Ground-state bootstrap of a Kerr oscillator and one linear mode with three-photon driving

Bosonic modes a and b have, with no cut-off on the number of quanta,
  H = a†²a² − 3a†a − 0.25(a†³ + a³) + 2b†b + 0.5(a†b† + ab) + 0.25(a†b + b†a).
Bound its lowest eigenvalue E₀ on both sides.

Bounds, including derived ones, are rounded outwards (lower ones down, upper ones up). Widths, growth factors and percentages come from the printed numbers, and keep two significant digits.

Means are taken in a ground state, averaged over complex conjugation, so they are real. The equations of motion are
  [a, H] = 2a†a² − 0.75a†² − 3a + 0.5b† + 0.25b
  [b, H] = 0.5a† + 0.25a + 2b
Stationarity, ⟨[O, H]⟩ = 0, gives
  O = a: 2⟨a†a²⟩ − 0.75⟨a²⟩ − 3⟨a⟩ + 0.75⟨b⟩ = 0
  O = b: 0.75⟨a⟩ + 2⟨b⟩ = 0
  O = a²: 4⟨a†a³⟩ − 1.5⟨a†a²⟩ − 4⟨a²⟩ + 0.5⟨ab⟩ + ⟨b†a⟩ − 1.5⟨a⟩ = 0
  O = a†b: −2⟨a†b†a²⟩ + 0.75⟨a²b⟩ + 0.5⟨a²⟩ + 0.25⟨a†a⟩ + 5⟨b†a⟩ − 0.5⟨b²⟩ − 0.25⟨b†b⟩ = 0
  O = ab: 2⟨a†a²b⟩ − 0.75⟨b†a²⟩ + 0.25⟨a²⟩ + 0.5⟨a†a⟩ − ⟨ab⟩ + 0.25⟨b²⟩ + 0.5⟨b†b⟩ + 0.5 = 0
No operator lowers the ground energy, so ⟨O†[H, O]⟩ ≥ 0:
  O = a: −2⟨a†²a²⟩ + 0.75⟨a³⟩ + 3⟨a†a⟩ − 0.5⟨ab⟩ − 0.25⟨b†a⟩ ≥ 0
  O = a†: 2⟨a†²a²⟩ − 0.75⟨a³⟩ + ⟨a†a⟩ + 0.5⟨ab⟩ + 0.25⟨b†a⟩ − 3 ≥ 0
  O = b: −0.5⟨ab⟩ − 0.25⟨b†a⟩ − 2⟨b†b⟩ ≥ 0
  O = b†: 0.5⟨ab⟩ + 0.25⟨b†a⟩ + 2⟨b†b⟩ + 2 ≥ 0
  O = a†a: 2.25⟨a³⟩ − 0.5⟨ab⟩ − 0.25⟨b†a⟩ ≥ 0
  O = a†b: 2⟨a†²b†a²b⟩ − 0.75⟨b†a³b⟩ − 0.5⟨a†a²b⟩ − 0.25⟨a†b†a²⟩ − ⟨a†b†ab⟩ + 0.5⟨b†ab²⟩ + 0.25⟨b†²ab⟩ − ⟨ab⟩ − 0.25⟨b†a⟩ − 5⟨b†b⟩ ≥ 0

For a short certificate, H equals −6.3 + v†Gv, where the positive pivots of G's Gaussian elimination show that it is a sum of squares:
  v = (a², b, a†a, a, a†, 1), G = [0.23, 0, 0, −0.003, −0.25, −0.061; 0, 2, 0, 0.25, 0.5, 0; 0, 0, 0.77, 0.059, −0.056, −2.11; −0.003, 0.25, 0.059, 0.045, 0.061, −0.163; −0.25, 0.5, −0.056, 0.061, 0.405, 0.219; −0.061, 0, −2.11, −0.163, 0.219, 5.895], pivots ≈ 0.23, 2.0, 0.77, 0.0092, 0.0042, 0.096
So E₀ ≥ −6.3. With squares only, the optimum has ⟨(a†a − 2)(a†a − 3)⟩ = −0.20, which no whole number of quanta allows. Imposing (a†a − 1)(a†a − 2) ≥ 0, (a†a − 2)(a†a − 3) ≥ 0 and (a†a − 3)(a†a − 4) ≥ 0, chosen near the mean number of quanta that diagonalization gives, closes 4.9% of its distance from the best upper bound found below.

By themselves, squares O†O with O above weight 2 add nothing, since their leading terms can't cancel. They count in the rows that impose both ⟨O†O⟩ ≥ 0 and ⟨O†[H, O]⟩ ≥ 0, which do not use the products. The weights are 1 for a and 2 for b. The table has the least and greatest ⟨H⟩ that the constraints allow, for all O up to a weight, from exactly checked semidefinite duals. The width between them is relative to 0.773, the best upper bound's gain over the best coherent state, whose energy is about −4.010.

constraints | free moments | lower | upper | width | seconds
squares only | 16 | −6.123 | none | — | 0.02
squares and such products | 16 | −6.057 | none | — | 0.03
both, weight 2 | 14 | −6.123 | −1.486 | 6.0 | 0.06
both, weight 3 | 33 | −4.942 | −2.567 | 3.1 | 0.1
both, weight 4 | 60 | −4.7837 | −4.418 | 0.47 | 0.7
both, weight 5 | 102 | −4.7826519 | −4.7778 | 0.0063 | 5
both, weight 6 | 154 | −4.782646927 | −4.78264646 | 6.0×10⁻⁷ | 25

A trial state with 30 oscillator states a mode gives E₀ ≤ −4.782646925. With constraints left out at weight 5, each bound's distance from the opposite end of the best interval, [−4.782646927, −4.782646925], grows by the factor in brackets:

restriction | lower | upper
O above weight 2 only annihilates | −5.396 (×1.2×10⁵) | −1.486 (×680)
O above weight 2 has at most one creation operator | −4.7896 (×1400) | −4.426 (×74)
no O above weight 2 mixes modes | −4.796 (×2700) | −4.253 (×110)
⟨O†[H, O]⟩ ≥ 0 only to weight 4, stationarity kept | −4.782733 (×17) | −4.550 (×48)
⟨O†O⟩ only to weight 4 | −4.782675 (×5.6) | −4.727 (×11)

With ⟨H⟩ at most the trial state's energy, the constraints bound other means, beside uncertified values.

mean of | certified at weight 5 | an optimum with squares only
a†a | [2.25180, 2.25189] | 2.71
b†b | [0.16131, 0.16134] | 0.28
a†²a² | [3.43477, 3.43504] | 4.65
a† + a | [0.86503, 0.86535] | 0.047
a†² + a² | [1.18481, 1.18509] | 0.23
a†b + b†a | [−0.72978, −0.72968] | −0.72
a†b† + ab | [−1.28477, −1.28471] | −1.88
a†b†ab | [0.45371, 0.45375] | not fixed

The best coherent state, rounded to a = 1.5 and b = −0.6, gives E₀ ≤ −4.005. The ratio ⟨a†²a²⟩/⟨a†a⟩² is in [0.6773, 0.6775], so the number distribution is narrower than Poisson's. The covariance of a†a and b†b is positive, in [0.09039, 0.09052].